The anatomy of a DQG certificate for doublet NaC at 5 Å, (5e, 8o)

The bond is stretched from 2.48 to 5 Å. H is the Coulomb Hamiltonian of 5 electrons in the 8 natural orbitals of a ²B₁ CASSCF/cc-pVTZ solution, with 6 inner orbitals (4 a₁, 1 b₁, 1 b₂) kept full. This finite model is defined by its integrals in double precision, and its lower bounds say nothing about the continuum.

Orbitals (C2v labels; main atomic weights; outer means beyond the valence shells):
1 (a₁): C 2sσ
2 (a₁): σ; Na 3s 50%, C 2p 50%
3 (b₁): C 2pπ
4 (a₁): σ*; C 2p 50%, Na 3s 50%
5 (b₂): C 2pπ
6 (b₁): outer C dπ
7 (a₁): outer C d
8 (b₂): outer C dπ

The determinant Φ with occupations |22100000⟩ and unpaired spins up lies at −199.4028 hartree. E is H's lowest doublet eigenvalue, in millihartree (mEh) from there, and −E will be called the correlation energy. Which spin and symmetry blocks of the D, Q and G conditions carry the lower bound, and which squares hold its slack?

Energy bounds are rounded outwards (lower ones down, upper ones up). The gaps and percentages that follow come from the printed numbers, except the channels' shares in Φ and Ψ, which are rounded to add up to 100%.

⟨H⟩ is linear in the one- and two-electron density matrices (the moments), so its minimum under conditions that every state obeys is a lower bound, here certified in interval arithmetic. The minimizing moments are called the optimum. With annihilators a, occupations n = a†a and their total N, ⟨B†B⟩ ≥ 0 for any linear combination B of monomials aa (D), a†a† (Q) or a†a (G). For aaa (T1) or a†aa (T2), the three-electron terms cancel in ⟨B†B + BB†⟩ ≥ 0. T2′ is ⟨B†B + CC†⟩ ≥ 0, where C is of type a†aa and B adds single annihilators to it. The moments are averaged over the doublet (Φ's and Ψ's below, too), and obey the sum rules ⟨S²⟩ = 3/4 and ⟨X(N − 5)⟩ = 0 for X = 1 or a†a. So the 5 electrons form 4 singlet and 6 triplet pairs, and the 11 holes 35/2 and 75/2. The singlet operators are P(p,q) = (a_p↑a_q↓ + a_q↑a_p↓)/√2, P(p,p) = a_p↑a_p↓ and C(p,q) = (a†_p↑a_q↑ + a†_p↓a_q↓)/√2, and the triplets are represented by R(p,q) = a_p↑a_q↑ and M(p,q) = a†_p↑a_q↓. Each condition thus splits into a singlet and a triplet channel, which are matrices with a row for each operator.

Full CI (252 ²B₁ functions) gives a state Ψ with the leading weights |22100000⟩ 0.416, |20120000⟩ 0.313, |21110000⟩ 0.233, |02102000⟩ 0.0090, |00122000⟩ 0.0068, |01112000⟩ 0.0051 and occupations 1.941, 1.104, 0.999, 0.891, 0.046, 0.007, 0.007, 0.005. With such a weight, Φ may lie well above the Hartree–Fock determinant, which would make relative gaps look smaller. Another doublet lies only about 26 mEh higher, so an optimum may resemble a mixture of states more than Ψ. Ψ proves E ≤ −191.789 and is numerically exact, so a lower bound's gap to that is its own slack. DQG gives E ≥ −216.2 in 0.1 s, a gap of 24.411 mEh, or 13% of the correlation energy.

The multipliers found write H − L = Σ w B†B, with L the bound and w ≥ 0 in mEh, up to the sum rules and the spin average. So in Φ the squares add up to −L = 216.2 mEh. These are the largest, with the leading terms of each normalized B (all such details are uncertified).
block | terms of B that annihilate Φ | its other terms | w | ⟨B†B⟩ in Φ | product
G singlet A₁ | 0.56 C(2,4) − 0.36 C(4,4) + 0.20 C(5,5) + … | 0.48 C(4,2) − 0.39 C(2,2) + 0.30 C(1,1) + 0.15 C(3,3) | 305 | 0.23 | 70.2
D singlet A₁ | 0.70 P(2,4) − 0.53 P(4,4) + … | −0.48 P(2,2) | 180 | 0.23 | 41.4
Q singlet A₁ | 0.93 P†(1,1) + 0.22 P†(3,3) + 0.15 P†(2,4) + … | 0.19 P†(5,5) + 0.11 P†(4,4) + 0.03 P†(7,7) + 0.03 P†(6,6) + … | 285 | 0.052 | 14.8
D singlet A₁ | 0.66 P(8,8) + 0.51 P(5,5) + 0.26 P(2,4) + … | 0.18 P(2,2) + 0.14 P(1,1) | 271 | 0.052 | 14.1
That is 65% of the sum.

In Ψ they add up to the gap, and the bound would be exact if every B annihilated Ψ. These are the largest there.
block | terms of B that annihilate Φ | its other terms | w | ⟨B†B⟩ in Ψ | product
G singlet B₁ | 0.63 C(3,7) − 0.46 C(1,3) − 0.43 C(2,6) + … | −0.11 C(3,1) + 0.07 C(7,3) − 0.05 C(6,2) | 1014 | 0.0039 | 3.95
G singlet A₁ | 0.61 C(3,6) + 0.41 C(4,7) + 0.41 C(2,7) + … | 0.07 C(4,1) + 0.07 C(6,3) + 0.05 C(7,2) + 0.02 C(4,2) − 0.01 C(2,2) + … | 1123 | 0.0025 | 2.81
G triplet A₁ | 0.98 M(1,1) − 0.20 M(8,8) + … | −0.01 M(3,3) + … | 303 | 0.0074 | 2.24
G triplet B₁ | 0.76 M(3,7) − 0.46 M(2,6) − 0.46 M(4,6) + … | 0.05 M(3,1) + 0.01 M(7,3) | 512 | 0.0034 | 1.74
That is 44% of the sum.

Each channel's share of those two sums, over all its squares before rounding, and the bound without it:
channel | rows | in Φ | in Ψ | E ≥ without it | factor on the gap
D singlet | 36 | 34% | 11% | −268.2 | ×3.13
D triplet | 28 | < 1% | 13% | −230.6 | ×1.59
Q singlet | 36 | 7% | 6% | −226.5 | ×1.42
Q triplet | 28 | < 1% | < 1% | −216.2 | ×1.00
G singlet | 64 | 52% | 36% | −299.9 | ×4.43
G triplet | 64 | 7% | 34% | −241.6 | ×2.04

Without the G singlet, the optimum violates G, for example on orbitals 2 [σ], 4 [σ*] and 5 [C 2pπ]. Take B₁ = a†₄↑a₅↑ and B₂ = a†₂↑a₅↑.
rounded mean of | Ψ | optimum
B₁†B₁ = (1−n₄↑)n₅↑ = n₅↑ − n₄↑n₅↑ | 0.013 | 0.049
B₂†B₂ = (1−n₂↑)n₅↑ = n₅↑ − n₂↑n₅↑ | 0.011 | 0.039
B₁†B₂ = −n₅↑a†₂↑a₄↑ | 0.001 | 0.071
In the last column the cross term's size exceeds the Cauchy–Schwarz limit √(0.049×0.039) = 0.044. For B = B₁ − B₂, ⟨B†B⟩ = 0.049 + 0.039 − 2×0.071 = −0.054, against 0.022 in Ψ.

Without the D singlet, the optimum violates D, for example on orbital 5 [C 2pπ]. For B = a₅↓a₅↑, B†B = n₅↑n₅↓ has the mean 0.021 in Ψ, but −0.116 in that optimum.

Without the G triplet, the optimum violates G, for example on orbital 1 [C 2sσ]. For B = a†₁↑a₁↓, B†B = (1−n₁↑)n₁↓ = n₁↓ − n₁↑n₁↓ has the mean 0.008 in Ψ, but −0.095 in that optimum.

Without the D triplet, the optimum violates D, for example on orbitals 3 [C 2pπ] and 6 [outer C dπ]. For B = a₆↑a₃↑, B†B = n₃↑n₆↑ has the mean 0.002 in Ψ, but −0.007 in that optimum.

Without the Q singlet, the optimum violates Q, for example on orbitals 1 [C 2sσ] and 3 [C 2pπ]. Take B₁ = a†₁↑a†₁↓ and B₂ = a†₃↑a†₃↓.
rounded mean of | Ψ | optimum
B₁†B₁ = (1−n₁↑)(1−n₁↓) = 1 − n₁↑ − n₁↓ + n₁↑n₁↓ | 0.022 | 0.051
B₂†B₂ = (1−n₃↑)(1−n₃↓) = 1 − n₃↑ − n₃↓ + n₃↑n₃↓ | 0.004 | 0.030
B₁†B₂ = a₁↓a₁↑a†₃↑a†₃↓ = a†₃↑a†₃↓a₁↓a₁↑ | 0.000 | −0.090
In the last column the cross term's size exceeds the Cauchy–Schwarz limit √(0.051×0.030) = 0.039. For B = B₁ + B₂, ⟨B†B⟩ = 0.051 + 0.030 − 2×0.090 = −0.099, against 0.026 in Ψ.

Dropping a single symmetry block of G gives these lower bounds, and factors on the gap.
symmetry | rows | singlet | triplet
A₁ | 24 | −264.7 (×2.99) | −234.8 (×1.76)
A₂ | 8 | −216.2 (×1.00) | −216.3 (×1.00)
B₁ | 16 | −239.5 (×1.95) | −221.5 (×1.22)
B₂ | 16 | −229.8 (×1.56) | −217.9 (×1.07)

Adding three-index channels to DQG, one at a time:
added | rows | E ≥ | gap closed | seconds
T1 doublet | 168 | −211.41 | 20% | 0.2
T1 quartet | 56 | −216.2 | 0% | 0.1
T2′ doublet | 520 | −192.623 | 97% | 1.1
T2′ quartet | 224 | −211.14 | 21% | 0.2
all four | 968 | −192.586 | 97% | 1.4